An electron in a tetragonal nanocrystal with 22 facets

In nm, the crystal is cut out by z ≤ 8, x + y ≤ 9, x + z ≤ 11 and x + y + 2z ≤ 18, with their images under all sign changes and the exchange of x and y. Bound the lowest eigenvalue λ of the continuum −∇² with hard walls, and the confinement energy 38.1λ/m meV for an effective mass of m = 0.13 electron masses.

Bounds are rounded outwards (lower ones down, upper ones up). Gaps, percentages and energies in meV come from the printed bounds.

facet | copies | corners | area | distance from (0, 0, 0) | copies×area/distance
z = 8 | 2 | (0, −2, 8), (2, 0, 8), (0, 2, 8), (−2, 0, 8) | 8 | 8 | 2
x + y = 9 | 4 | (9, 0, −2), (13/2, 5/2, −9/2), (5/2, 13/2, −9/2), (0, 9, −2), (0, 9, 2), (5/2, 13/2, 9/2), (13/2, 5/2, 9/2), (9, 0, 2) | 137√2/2 | 9√2/2 | 548/9
x + z = 11 | 8 | (9, 0, 2), (13/2, 5/2, 9/2), (4, 0, 7), (13/2, −5/2, 9/2) | 25√2/2 | 11√2/2 | 200/11
x + y + 2z = 18 | 8 | (0, 2, 8), (2, 0, 8), (4, 0, 7), (13/2, 5/2, 9/2), (5/2, 13/2, 9/2), (0, 4, 7) | 13√6 | 3√6 | 104/3

The volume is 128/3 + 822 + 1100/3 + 624 = 5566/3, and a ball of that volume has a lower level (Faber–Krahn), so λ ≥ 0.1698. A trial state that is constant on scaled copies of the surface gives λ ≤ π²Σ(area/distance)/(3×volume) ≈ π²×115.74/(3×1855.3), at most 0.2053.

The section at height z or −z has the area S = 162 for 0 ≤ z ≤ 2, 146 + 16z − 4z² for 2 ≤ z ≤ 9/2, 452 − 88z + 4z² for 9/2 ≤ z ≤ 7 and 648 − 144z + 8z² for 7 ≤ z ≤ 8. By Faber–Krahn in the plane it costs at least V = (2.4048255…)²π/S, so the lowest level of −f″ + Vf is a lower bound. With each slab's least V, integrate −f″ + Vf = 0.159f downwards from f(8) = 0:

down to z | largest S | V ≥ | −f′/f
7.5 | 18.00 | 1.00 | 2.14
7 | 32.00 | 0.567 | 1.15
6.5 | 49.00 | 0.370 | 0.800
6 | 68.00 | 0.267 | 0.611
5.5 | 89.00 | 0.204 | 0.486
5 | 112.0 | 0.162 | 0.392
4.5 | 137.0 | 0.132 | 0.316
4 | 146.0 | 0.124 | 0.258
3.5 | 153.0 | 0.118 | 0.210
3 | 158.0 | 0.114 | 0.170
2.5 | 161.0 | 0.112 | 0.135
2 | 162.0 | 0.112 | 0.104
1.5 | 162.0 | 0.112 | 0.076
1 | 162.0 | 0.112 | 0.051
0.5 | 162.0 | 0.112 | 0.027
0 | 162.0 | 0.112 | 0.0030

With no node and f still growing at the middle, λ ≥ 0.159. Among states even under x → −x, y → −y and z → −z, Liu's Crouzeix–Raviart bound (9552 faces) puts the first two levels above 0.171 and 0.492. Given the second, Lehmann–Goerisch turns each Ritz upper bound into a lower one, here with polynomials on 70 tetrahedra:

degree | functions | lower | upper | gap/upper | time
2 | 102 | 0.1787 | 0.1818 | 1.7% | 20 ms
3 | 334 | 0.17982 | 0.17998 | 0.089% | 50 ms
4 | 780 | 0.179872 | 0.179907 | 0.019% | 0.1 s
6 | 2594 | 0.1798863 | 0.1798916 | 0.0029% | 0.5 s

With 0.1798863 ≤ λ ≤ 0.1798916, the energy is 52.7205 to 52.7221 meV, of which Faber–Krahn proves 94% and the slices 88%. The lowest level that is odd under x → −x lies in [0.37466, 0.37477], by the same method, so it is 57.082 to 57.116 meV higher. The lowest level that is odd under z → −z lies in [0.34460, 0.34474], by the same method, so it is 48.272 to 48.315 meV higher.